Weighted clusters for the spin-1 bilinear-biquadratic model on the kagome lattice with bonds across the hexagons, J = (1, 1), b = 0.2

Spins 1 sit on the infinite kagome lattice with bonds across the hexagons. Its 2D cell has three sites (A1 to A3), and A2(0,1) is A2 shifted by (0,1) cells. Each cell's nine bonds form two symmetry classes:
class 1, J₁ = 1: A1–A2, A1–A2(0,1), A1–A3, A1–A3(−1,1), A2–A3, A2–A3(−1,0) (making a connected net)
class 2, J₂ = 1: A1–A1(1,0), A2–A2(1,−1), A3–A3(0,1) (diameters of the hexagons, making chains)
H = Σ J [Sᵢ·Sⱼ + b (Sᵢ·Sⱼ)²] counts each bond once, with b = 0.2 and ħ = 1. Bound the ground-state energy per site, e.

Bounds are rounded outwards (lower ones down, upper ones up), and a tiny safety margin can shift even round values. Gaps and percentages come from the printed numbers.

Let c₁, c₂ be the means of ⟨S·S⟩ over each class and q₁, q₂ those of ⟨(S·S)²⟩ over each class. Then e = 2c₁ + c₂ + 0.4 q₁ + 0.2 q₂. One bond has S·S = −2, −1, 1 at total spin 0, 1, 2, with levels −1.2, −0.8, 1.2. Term by term, e ≥ −3 × 1.2 = −3.6000.

Any state bounds e from above. These repeat a unit along the given cell vectors, perhaps with commuting or disjoint gates on top, so that interval arithmetic can evaluate them on the infinite lattice.
optimized unit | repeated by | e ≤
twelve unentangled spins | (2,0) (0,2) | −0.9753
two 10-site and one 4-site cluster | (2,0) (2,−4) | −1.1133
two 10-site and one 4-site cluster joined by six 3-site and three 2-site gates | (2,0) (2,−4) | −1.1710

For Anderson's cluster bound, spread one cell's total couplings, 6 for c₁, 3 for c₂, 1.2 for q₁ and 0.6 for q₂, over the matching terms in a cluster, to make an operator W. Averaged over its symmetry copies, ⟨W⟩ = 3e in the ground state, so e ≥ λ/3 for its lowest eigenvalue λ. The weights can be tuned, and other terms added with weights that cancel over equivalent places, since neither changes that average. These are six of 36 clusters tried with tuned weights, each the best trade-off of bound and simplicity in its size range, except III, picked as a weaker contrast:
I, a square: A1, A2, A3(−1,0), A1(−1,0)
II, a class-1 bond with one of its nine neighbours and two further sites: A1, A2, A3, A3(0,1), A3(0,−1)
III, a square with two of its twelve neighbours: A1, A3, A3(0,1), A1(1,0), A2(1,0), A2(0,1)
IV, A1 with its six neighbours: A1, A1(1,0), A1(−1,0), A2, A3, A2(0,1), A3(−1,1)
V, A1 with its six neighbours and one further site: A1, A2, A3, A2(0,1), A3(−1,1), A1(−1,0), A2(−1,1), A1(1,0)
VI, A1 with its six neighbours and two further sites: A1, A2, A3, A2(0,1), A3(−1,1), A1(−1,0), A2(−1,1), A3(−1,0), A1(1,0)

The table has certified lower bounds on e, with the number of free weights in brackets. The gap is from a row's best bound to the best trial state's energy, relative to 1.9710, that state's depth below the infinite-temperature energy 0.8.
cluster | sites | bonds by class | equal weights | tuned weights | added pair terms | added four-site terms | gap | seconds
I | 4 | 3+1 | −2.9562 | −2.9533 (2) | none free | none free | 90% | <0.1
II | 5 | 3+2 | −1.9604 | −1.7719 (2) | none free | none free | 30% | <0.1
III | 6 | 6+3 | −2.5791 | none free | none free | none free | 71% | <0.1
IV | 7 | 6+2 | −1.7743 | −1.4883 (2) | −1.4875 (4) | none free | 16% | 0.3
V | 8 | 8+3 | −1.8508 | −1.4855 (18) | −1.4672 (42) | −1.4476 (138) | 14% | 15
VI | 9 | 10+4 | −1.8651 | −1.4791 (12) | −1.4535 (28) | not run | 14% | 5
On V, tuned weights close 54% of the gap from −1.8508, added pair terms 2.7% and added four-site terms 2.9%. The 5 sites of II beat the 6 of III by 0.8072.

Number the sites of IV from 1 to 7. Each row's terms share its weight evenly.
for | terms | equal weight | mean in a ground state of that W | tuned weight
c₁ | 1–4, 1–5, 1–6, 1–7 | 4 | −0.617 | 5.254
c₁ | 4–5, 6–7 | 2 | −1.000 | 0.746
c₂ | 1–2, 1–3 | 3 | −1.252 | 3
q₁ | 1–4, 1–5, 1–6, 1–7 | 0.8 | 1.463 | 1.704
q₁ | 4–5, 6–7 | 0.4 | 1.000 | −0.504
q₂ | 1–2, 1–3 | 0.6 | 2.219 | 0.6
Equal weights let c₁ be −1.000 on 4–5 but −0.617 on the equivalent 1–4. Tuning gives these two terms the weights 0.37 and 1.3, and both means become −0.669 in a mixture of the tuned W's lowest states. For total Sᶻ = 3, 4, 5, 6, 7, W's lowest levels are −4.4659, −4.4659, −4.4659, 1.1637, 10.8000, and no other sector goes below the least of them. With these rounded weights, interval Cholesky factorization proves W ≥ −4.4659, so e ≥ −1.4887. The table's −1.4883 comes from a separate certificate, with the weights tuned to seven decimals.

The best lower bound is the table's entry for V with added four-site terms, whose certificate isn't printed. So −1.4476 ≤ e ≤ −1.1710, which is 0.1957 to 0.4723 below the unentangled state's −0.9753. Diagonalizing 9 sites with periods (1,1) (1,−2) gives an uncertified −1.0863, which the upper bound rules out for the infinite lattice.
uncertified mean | optimum of cluster V | best trial state | difference × coefficient in e
c₁ | −0.6560 | −0.5940 | 0.1240
c₂ | −1.1778 | −1.0113 | 0.1665
q₁ | 1.5358 | 1.5668 | 0.0124
q₂ | 2.1402 | 2.0077 | −0.0265
The last column adds up to 0.2764, which differs from cluster V's gap of 0.2766 owing to rounding.

Retuning cluster V, without added terms, at other values of b gives these bounds, beside its uncertified means:
b | e ≥ | c₁ | c₂ | q₁ | q₂
−0.4 | −4.9315 | −0.59 | −1.31 | 1.79 | 2.53
−0.2 | −3.7291 | −0.60 | −1.34 | 1.71 | 2.49
0 | −2.5733 | −0.63 | −1.31 | 1.63 | 2.38
0.4 | −0.4828 | −0.69 | −1.02 | 1.43 | 1.90
0.6 | 0.4227 | −0.67 | −0.81 | 1.33 | 1.63
1 | 1.9999 | −0.47 | −0.47 | 1.13 | 1.14
Used as a trial state at another b, the original ground state has energy e + (2q₁ + q₂)(b − 0.2), which can't be below that row's bound. Since e ≤ −1.1710, b = 0.6 gives 2q₁ + q₂ ≥ (0.4227 + 1.1710)/0.4 ≥ 3.984 and b = −0.4 gives 2q₁ + q₂ ≤ (−4.9315 + 1.1710)/(−0.6) ≤ 6.268.